The order of the low levels of Li₂He₂⁸⁺ (line with spacings R, 2R and R, R = 1 bohr)

Two electrons move in the continuum around fixed nuclei: Li(1), He(1), Li(2) and He(2) lie on a line in that order, with spacings R, 2R and R, where R = 1. In atomic units Ĥ = h₁ + h₂ + 1/r₁₂, with h = −∇²/2 − 3/r_Li(1) − 2/r_He(1) − 3/r_Li(2) − 2/r_He(2). Energies omit the nuclear repulsion, 2·6/1 + 6/2 + 4/3 + 9/3 + 6/4 ≈ 20.833. The point group is C∞v, of whose rotations about the z axis only multiples of 45° are used to sort the states. Levels are numbered 1¹Σ⁺, 2¹Σ⁺, … in each sector. How much of their order can be proved?

Bounds are rounded outwards (lower ones down, upper ones up). Gaps come from the printed numbers.

The states of h below −2.49 are counted by the eigenvalues above 1 of its Birman–Schwinger kernel. Expanding that in 2024 Sturmians, with a bound on the rest, shows that eigenvalue number 24 is at most 0.991, so there are only 23: 9×σ + 5×π + 2×δ. Gaussian orbitals |i⟩ approximate those, and σ + 2×π more allow for correlation. Bounds on their residuals prove h ≥ Σ eᵢ|i⟩⟨i| − 2.49(1 − P), where P projects on all 28. These are the main ones used below, with their radius about the centre of charge, their mean inverse distance from each kind of centre (which shows where they sit) and their e:

orbital | √⟨r²⟩ | ⟨1/r_Li(1)⟩ | ⟨1/r_He(1)⟩ | ⟨1/r_Li(2)⟩ | ⟨1/r_He(2)⟩ | e
1σ | 1.32 | 0.33 | 0.49 | 2.94 | 1.13 | −8.601
2σ | 1.78 | 2.66 | 1.35 | 0.38 | 0.27 | −8.282
3σ | 1.37 | 1.33 | 1.84 | 0.54 | 0.42 | −6.218
4σ | 2.01 | 0.36 | 0.51 | 1.21 | 2.02 | −5.651

Without repulsion a configuration has its bare energy, the sum of its e. A state with an electron outside P is only known to lie above −8.601 − 2.49 = −11.091, a ceiling on every bound from these orbitals. Bazley's projection restores part of the repulsion: by Cauchy–Schwarz, 1/r₁₂ is at least the operator that is (Q r₁₂ Q)⁻¹ on a set Q of configurations and 0 elsewhere, so that replacement lowers every level. Here Q holds all 784 products, and the true Ĥ in the same space gives upper bounds (47 s). Each gap is relative to the level's distance below the one-electron ion at −8.569.

level | leading configuration (uncertified) | its bare energy | lower | upper | gap
1¹Σ⁺ | 1σ 2σ 98% | −8.601 − 8.282 = −16.883 | −16.530 | −16.474 | 0.71%
1³Σ⁺ | 1σ 2σ over 99% | −8.601 − 8.282 = −16.883 | −16.529 | −16.473 | 0.71%
2¹Σ⁺ | (1σ)² 95% | −8.601 − 8.601 = −17.202 | −15.691 | −15.428 | 3.8%
3¹Σ⁺ | (2σ)² 94% | −8.282 − 8.282 = −16.564 | −15.203 | −14.968 | 3.7%
2³Σ⁺ | 1σ 3σ 98% | −8.601 − 6.218 = −14.819 | −14.338 | −14.286 | 0.91%
4¹Σ⁺ | 1σ 3σ 97% | −8.601 − 6.218 = −14.819 | −14.320 | −14.264 | 0.98%
3³Σ⁺ | 2σ 3σ 64% | −8.282 − 6.218 = −14.500 | −13.808 | −13.755 | 1.0%
5¹Σ⁺ | 2σ 4σ 79% | −8.282 − 5.651 = −13.933 | −13.717 | −13.666 | 1.0%
4³Σ⁺ | 2σ 4σ 62% | −8.282 − 5.651 = −13.933 | −13.535 | −13.467 | 1.4%
5³Σ⁺ | 1σ 4σ 95% | −8.601 − 5.651 = −14.252 | −13.428 | −13.326 | 2.1%

The same calculation puts every other level at −13.265 or above, so exactly 5·1 + 5·3 = 20 states lie lower, counting each level's spin and spatial degeneracy. The proved order is {1¹Σ⁺, 1³Σ⁺} < 2¹Σ⁺ < 3¹Σ⁺ < {2³Σ⁺, 4¹Σ⁺} < 3³Σ⁺ < 5¹Σ⁺ < 4³Σ⁺ < 5³Σ⁺, with overlapping enclosures in braces. Repulsion puts 4³Σ⁺ below 5³Σ⁺, although 2σ 4σ starts 0.319 above 1σ 4σ.

Separate Temple–Lehmann bounds with correlated Gaussians narrow 1¹Σ⁺ to [−16.475866, −16.475378], 1³Σ⁺ to [−16.474373, −16.474237], 2¹Σ⁺ to [−15.4566, −15.4523], 3¹Σ⁺ to [−15.0060, −14.9978] and 4¹Σ⁺ to [−14.286, −14.266]. That sharpens the order to 1¹Σ⁺ < 1³Σ⁺ < 2¹Σ⁺ < 3¹Σ⁺ < {2³Σ⁺, 4¹Σ⁺} < 3³Σ⁺ < 5¹Σ⁺ < 4³Σ⁺ < 5³Σ⁺.

Where one configuration makes up at least half of both a triplet and a singlet of the same symmetry, the best of these enclosures test Hund's rule. The means are those of the pure configuration in each spin:

configuration | levels | ⟨r₁₂⟩ | ⟨1/r₁₂⟩ | singlet − triplet | lower level
1σ 2σ | 1³Σ⁺, 1¹Σ⁺ | 2.92, 2.89 | 0.358, 0.375 | [−0.001629, −0.001005] | singlet
1σ 3σ | 2³Σ⁺, 4¹Σ⁺ | 2.25, 2.22 | 0.508, 0.545 | [0.000, 0.072] | undecided
2σ 4σ | 4³Σ⁺, 5¹Σ⁺ | 3.42, 3.40 | 0.345, 0.394 | [−0.250, −0.131] | singlet